Sturmian bounds for He₃H₆¹¹⁺ as a piece of the square lattice

Nuclei 1–9, of charges 2, 1, 1, 2, 1, 1, 1, 1, 2, are fixed in the xy plane at (0,1), (1,0), (1,1), (2,1), (2,2), (2,3), (3,0), (3,1) and (4,1), in units of 0.8. An electron in ℝ³, at distances r₁, …, r₉ from them, has H = −½Δ − 2/r₁ − 1/r₂ − 1/r₃ − 2/r₄ − 1/r₅ − 1/r₆ − 1/r₇ − 1/r₈ − 2/r₉ in atomic units. We enclose its ground energy E.

Bounds are rounded outwards (lower ones down, upper ones up), and the ratios Mv/v up for E's lower bound and down for its upper one. Gaps and percentages of −E come from the printed bounds.

The point group C₂v makes the sites within {1,9}, {2,7} and {3,8} equivalent. The table gives the distances Rᵢⱼ, the potential of the other charges Zⱼ, and ⟨H⟩ (rounded up) in each nucleus's own 1s orbital. Distances, overlaps and matrices are shown rounded, but used unrounded.
site | to 1,9 | to 2,7 | to 3,8 | to 4 | to 5 | to 6 | Σ Zⱼ/Rᵢⱼ | 1s energy
1 | 3.2 | 1.13, 2.53 | 0.8, 2.4 | 1.6 | 1.79 | 2.26 | 5.82 | −7.64
2 | 1.13, 2.53 | 1.6 | 0.8, 1.79 | 1.13 | 1.79 | 2.53 | 7.71 | −6.79
3 | 0.8, 2.4 | 0.8, 1.79 | 1.6 | 0.8 | 1.13 | 1.79 | 9.71 | −7.56
4 | 1.6 (×2) | 1.13 (×2) | 0.8 (×2) | – | 0.8 | 1.6 | 8.64 | −10.1
5 | 1.79 (×2) | 1.79 (×2) | 1.13 (×2) | 0.8 | – | 0.8 | 8.87 | −7.35
6 | 2.26 (×2) | 2.53 (×2) | 1.79 (×2) | 1.6 | 0.8 | – | 6.18 | −5.92
Site 4 gives E ≤ −10.1, and merging all 12 units of charge gives E ≥ −72.

In the inner product of −½Δ + k²/2, k/rᵢ = Σₙ Pᵢₙ/n, where Pᵢₙ projects on the n² Sturmians of shell n about site i (hydrogen orbitals, all with exponent k). So H ≥ −k²/2 exactly when K = Σ ZᵢPᵢₙ/n is at most k (Birman–Schwinger). Past shell N, replacing 1/n by 1/(N+1) raises K and gives a lower bound on E, while replacing it by 0 gives an upper bound. As Σₙ Pᵢₙ = 1, either leaves a finite matrix.

For N = 1, K ≤ 6 + ½Σ ZᵢPᵢ₁, and that sum's nonzero eigenvalues are those of Mᵢⱼ = S(Rᵢⱼ)Zⱼ, with the overlap S(R) = (1+kR)e^(−kR). For a positive v, the top one lies between the least and greatest (Mv)ᵢ/vᵢ (Collatz–Wielandt). At k = 7.1, S(0.8) = 0.023, S(1.13) = 0.0029 and the rest are under 0.0005. Here are M, with its columns summed over equivalent sites, and a v:
M | 1,9 | 2,7 | 3,8 | 4 | 5 | 6 | v | Mv/v
1 | 2.000 | 0.003 | 0.023 | <0.001 | <0.001 | <0.001 | 1 | 2.027
2 | 0.006 | 1.000 | 0.023 | 0.006 | <0.001 | <0.001 | 1 | 1.035
3 | 0.046 | 0.023 | 1.000 | 0.046 | 0.003 | <0.001 | 1 | 1.118
4 | 0.001 | 0.006 | 0.046 | 2 | 0.023 | <0.001 | 1 | 2.075
5 | <0.001 | <0.001 | 0.006 | 0.046 | 1 | 0.023 | 1 | 1.075
6 | <0.001 | <0.001 | <0.001 | <0.001 | 0.023 | 1 | 1 | 1.024
So K ≤ 6 + 2.075/2 ≤ 7.1, and E ≥ −25.205.
For the upper bound, K ≥ Σ ZᵢPᵢ₁. At k = 2.85, S(0.8) = 0.335, S(1.13) = 0.168, S(1.6) = 0.058, S(1.79) = 0.037, S(2.26) = 0.012, S(2.4) = 0.0084, S(2.53) = 0.0061 and S(3.2) = 0.0011. Here are M, with its columns summed over equivalent sites, and a v:
M | 1,9 | 2,7 | 3,8 | 4 | 5 | 6 | v | Mv/v
1 | 2.002 | 0.174 | 0.344 | 0.116 | 0.037 | 0.012 | 5 | 3.055
2 | 0.348 | 1.058 | 0.373 | 0.336 | 0.037 | 0.006 | 5 | 2.856
3 | 0.688 | 0.373 | 1.058 | 0.671 | 0.168 | 0.037 | 8 | 2.862
4 | 0.233 | 0.336 | 0.671 | 2 | 0.335 | 0.058 | 12 | 2.861
5 | 0.149 | 0.074 | 0.336 | 0.671 | 1 | 0.335 | 6 | 3.088
6 | 0.047 | 0.012 | 0.074 | 0.116 | 0.335 | 1 | 2 | 3.150
So K reaches 2.856 ≥ 2.85, and E ≤ −4.06125.

More shells, with k tuned, give these bounds in interval arithmetic. Only functions invariant under C₂v are needed, as the ground state is positive.
N | functions | tail 12/(N+1) | lower | upper | gap/(−E) | time
1 | 6 | 6 | −24.6 | −4.1 | 195% | 30 ms
2 | 21 | 4 | −14.7 | −6.1 | 82% | 30 ms
3 | 51 | 3 | −11.8 | −7.8 | 38% | 20 ms
4 | 99 | 12/5 | −11.0 | −9.1 | 18% | 30 ms
6 | 270 | 12/7 | −10.60 | −10.29 | 3.0% | 60 ms
8 | 570 | 4/3 | −10.551 | −10.463 | 0.84% | 0.2 s
12 | 1701 | 12/13 | −10.531 | −10.505 | 0.25% | 2.7 s
From N = 8 to 12 the gap falls like N^−3.0. The upper bound passes site 4's −10.1 by N = 6. An uncertified Ritz calculation in 414 Gaussians gives −10.521.

A cut only misprices the weight beyond it. Here, uncertified, are the N = 12 trial state's weights ⟨Pᵢₙ⟩ in percent, the Gaussians' ⟨1/rᵢ⟩ = −∂E/∂Zᵢ, and the same derivative of the N = 2 lower bound.
site | n=1 | 2 | 3 | 4 | 5 | 6 | 7 | n>7 | ⟨1/rᵢ⟩ | at N=2
1 | 1.1 | 3.9 | 12.1 | 23.6 | 27.5 | 18.0 | 7.0 | 6.8 | 0.663 | 1.77
2 | 2.5 | 12.4 | 28.9 | 32.1 | 16.4 | 4.2 | 1.3 | 2.2 | 0.880 | 1.69
3 | 12.9 | 28.5 | 34.0 | 17.3 | 4.5 | 1.1 | 0.6 | 1.1 | 1.26 | 1.84
4 | 56.2 | 32.5 | 8.9 | 1.6 | 0.5 | 0.1 | 0.1 | 0.1 | 2.20 | 4.64
5 | 9.7 | 29.7 | 39.1 | 16.8 | 2.4 | 0.9 | 0.4 | 1.0 | 1.22 | 1.82
6 | 0.2 | 2.3 | 10.6 | 26.3 | 32.7 | 17.9 | 4.3 | 5.7 | 0.635 | 1.66
So ⟨−½Δ⟩ ≈ −10.52 + 4×0.663 + 2×0.880 + 2×1.26 + 2×2.20 + 1.22 + 0.635 ≈ 2.7. Cutting only some sites from 8 shells to 2 drops the lower bound from −10.56 to −12.22 for {1,9} (16% of −E), −10.98 for {2,7} (4.0%), −10.92 for {6} (3.4%), −10.73 for {3,8} (1.6%), −10.63 for {5} (0.67%) and −10.58 for {4} (0.19%).

Taking one nucleus away, with the others fixed, releases its repulsion less the rise in E:
removed | N | new E | repulsion lost | net energy released
1 | 8 | [−9.322, −9.262] | [11.643, 11.644] | [10.374, 10.461]
2 | 8 | [−9.716, −9.633] | [7.714, 7.715] | [6.81, 6.93]
3 | 8 | [−9.433, −9.349] | [9.710, 9.711] | [8.52, 8.64]
4 | 10 | [−7.377, −7.331] | [17.285, 17.286] | [14.085, 14.158]
5 | 10 | [−9.411, −9.368] | [8.871, 8.872] | [7.708, 7.778]
6 | 10 | [−9.912, −9.873] | [6.176, 6.177] | [5.518, 5.584]
Losing nucleus 4 provably releases most among these.